The saturation field of the spin-1 Heisenberg J₁–J₂ chain with four-spin exchange

Each site n ∈ ℤ has a spin Sₙ of length 1 (ħ = 1), and

H = H₀ − h Sᶻ_total, with H₀ = Σₙ [Sₙ·Sₙ₊₁ + 0.5 Sₙ·Sₙ₊₂ − (Sₙ·Sₙ₊₃)(Sₙ₊₁·Sₙ₊₂)].

Bracket h_sat, the least h at which the polarized state is a ground state.

Bounds and percentage ranges are rounded outwards (lower ends down, upper ends up), but values after ≈ are rounded to the nearest. Excesses come from the printed numbers.

The polarized state has ⟨H₀⟩ = 1 + 0.5 × 1 − 1 = 0.5 per site. A magnon (one spin lowered by a step) of momentum k costs h + T(k), with T(k) = 1 + cos 2k − 2 cos 3k.

With u = cos k, h + T = h − 8u³ + 2u² + 6u. This is h at k = 0 and h + 4 at k = π. Over all k, the largest root in h occurs at k ≈ 0.639π. Below it a magnon lowers the energy, so h_sat ≥ h₁ ≈ 1.57465.

N magnons that change H₀ by E prove h_sat ≥ −E/N. A site named twice is lowered twice. On Bloch sums of the magnon pairs S₁S₂, S₁S₃, S₁S₅ and S₁S₆ with momentum 0, H₀ changes by [[−1, 2, −2, 0], [2, −1.5, 1, −2], [−2, 1, 2, 0], [0, −2, 0, 2]], with lowest level at most −4.3043, so h_sat ≥ 2.1521, above h₁. Each row below limits the span from the first magnon to the last, in sites, which cramps the larger N.

N | greatest span | states | momentum | mean span | h_sat ≥ | above h₁?
2 | 48 | 49 | 0 | 2.4 | 2.2970 | yes
3 | 24 | 324 | 0.54π | 3.2 | 2.2534 | yes
4 | 12 | 430 | 0 | 3.2 | 2.8284 | yes
5 | 8 | 378 | 0.73π | 4.6 | 2.6720 | yes
6 | 6 | 216 | 0 | 5.0 | 2.4602 | yes

The four magnons favour S₁S₂S₃S₄ (14%), S₁S₃S₃S₅ (12%) and S₁S₁S₂S₂ (11%), with the rest spread over other configurations. A matrix-product state of bond dimension 16 has ⟨H₀⟩ ≤ −2.11896 and ⟨Sᶻ⟩ ≥ 0.14096 per site, which gives h_sat ≥ (0.5 + 2.11896)/(1 − 0.14096) ≥ 3.0487.

From above, H is the sum of the translates of

K = (1/3) (S₁·S₂ + S₂·S₃ + S₃·S₄) + (1/4) (S₁·S₃ + S₂·S₄) − (S₁·S₄)(S₂·S₃) − h[(1/4) (Sᶻ₁ + Sᶻ₂ + Sᶻ₃ + Sᶻ₄)],

whose polarized state lies below all its states with 1, 2, 3 and 4 magnons beyond h ≈ 4.667, 4.099, 4.275 and 5.1801 respectively (no larger number needs more than the highest of these), so h_sat ≤ 5.181. Longer runs of sites, and added terms that cancel between translates, give these upper bounds:

cluster | equal shares | best terms added | excess over 3.0487 | time
S₁…S₄ | 5.181 | 4.50001 | 48% | 0.1 s
S₁…S₅ | 4.615 | 3.471 | 14% | 0.4 s

So 3.0487 ≤ h_sat ≤ 3.471, which exceeds h₁ by 93.6 to 120.5%. The lower bound comes from the matrix-product state, and the upper from the row S₁…S₅, by separate certificates that are not printed.

With coupling g on (Sₙ·Sₙ₊₃)(Sₙ₊₁·Sₙ₊₂), and 2, 3 and 4 magnons kept within spans of only 32, 16 and 10 sites, which can understate or hide their binding:

g | h₁ | reached at | from 2 to 4 magnons | best upper bound on S₁…S₅
−0.25 | (50 + 11√22)/27 ≈ 3.7628 | k ≈ 0.648π | not needed | 3.7628
−0.5 | (35 + 13√13)/27 ≈ 3.0323 | k ≈ 0.643π | 3.1203 (N = 2) | 3.3427
−1.5 | 0.1182 | k ≈ 0.638π | 2.7712 (N = 4) | 3.8140